Two strictly correlated electrons in a dot of 9 squares

In the continuous plane, the density ρ is constant on unit squares, listed with their lowest corners: A (1,0) 0.3, B (2,0) 0.15, C (0,1) 0.6, D (1,1) 0.3, E (2,1) 0.15, F (3,1) 0.05, G (1,2) 0.25, H (2,2) 0.15, J (3,2) 0.05. Pairs at distance d repel with w = 1/d. V is the least mean repulsion of any plan, a joint distribution of the 2 positions with density ρ.

Bounds on V are rounded outwards (lower ones down, upper ones up). Gaps come from the printed numbers.

With ∫rρ = (3.05, 3) and ∫r²ρ ≈ 11.83, the mean d² of a pair is at most about 2(11.83 − 18.3/2) = 5.36, which would need a fixed centre of mass. As w is falling and convex in d², V ≥ 0.431.

A plan on cell centres becomes a continuous one, with the same distances, when all particles slide together across their cells. This one gives V ≤ 0.580:
probability | cells | d² | repulsion, rounded
0.05 | AC | 2 | 0.707
0.25 | AG | 4 | 0.500
0.1 | BC | 5 | 0.447
0.05 | BD | 2 | 0.707
0.15 | CD | 1 | 1.000
0.15 | CE | 4 | 0.500
0.15 | CH | 5 | 0.447
0.05 | DF | 4 | 0.500
0.05 | DJ | 5 | 0.447

For a lower bound, take any plan and round each coordinate up or down at random, independently and without bias, to a mesh of spacing h. That adds a variance of h²/6 on average, so if w″ ≤ κ the repulsion rises by at most κh²/6 for each pair and axis, or κh²/3 in all. Lowering 1/d to (3c² − d²)/(2c³) for d < c makes κ = 2/c³. Whatever the plan, each cell's weight goes equally to its corners, giving node occupations m. So for any potential u on the nodes, the rounded plan costs at least the mesh bound, Σmu + min(repulsion − Σu), minimized over all their configurations. For h = 1 and c = 2.2, with an optimal u rounded:
y = 0, x = 1, 2, 3: m = 0.075, 0.1125, 0.0375; u = 0.214, 0.187, 0.093
y = 1, x = 0, 1, 2, 3, 4: m = 0.15, 0.3, 0.225, 0.0875, 0.0125; u = 0.214, 0.354, 0.328, 0.187, 0.056
y = 2, x = 0, 1, 2, 3, 4: m = 0.15, 0.2875, 0.2125, 0.1, 0.025; u = 0.197, 0.337, 0.311, 0.17, 0.039
y = 3, x = 1, 2, 3, 4: m = 0.0625, 0.1, 0.05, 0.0125; u = 0.197, 0.17, 0.076, 0
Rounded down, Σmu is 0.5133 and the minimum is −0.0778, with particles at (1, 0) and (2, 2).

Finer meshes, with upper bounds from sliding plans across cells of side h (the best of which stands for V in gap/V), give
h | nodes | c | mesh bound | κh²/3, rounded up | V ≥ | V ≤ | gap/V | time
1 | 17 | 2.2 | 0.435 | 0.063 | 0.372 | 0.580 | 43% | 0.02 s
1/2 | 51 | 2 | 0.465 | 0.021 | 0.444 | 0.497 | 11% | 0.02 s
1/3 | 103 | 1.9 | 0.4741 | 0.0108 | 0.4633 | 0.4897 | 5.5% | 0.04 s
1/4 | 173 | 1.9 | 0.4758 | 0.0061 | 0.4697 | 0.4864 | 3.5% | 0.07 s
1/6 | 367 | 1.8 | 0.4794 | 0.0032 | 0.4762 | 0.4842 | 1.7% | 0.3 s
1/8 | 633 | 1.8 | 0.4798 | 0.0018 | 0.4780 | 0.4834 | 1.1% | 0.7 s

Averages over the finest plan (uncertified):
one electron in | its partner's position | distance
A, around (1.5, 0.5) | (1.3, 2.3) | 2.0
B, around (2.5, 0.5) | (0.8, 1.8) | 2.2
C, around (0.5, 1.5) | (2.3, 1.5) | 2.1
D, around (1.5, 1.5) | (1.6, 1.5) | 2.0
E, around (2.5, 1.5) | (0.4, 1.5) | 2.1
F, around (3.5, 1.5) | (1.0, 1.5) | 2.5
G, around (1.5, 2.5) | (1.4, 0.6) | 2.0
H, around (2.5, 2.5) | (0.8, 1.2) | 2.2
J, around (3.5, 2.5) | (1.2, 1.4) | 2.6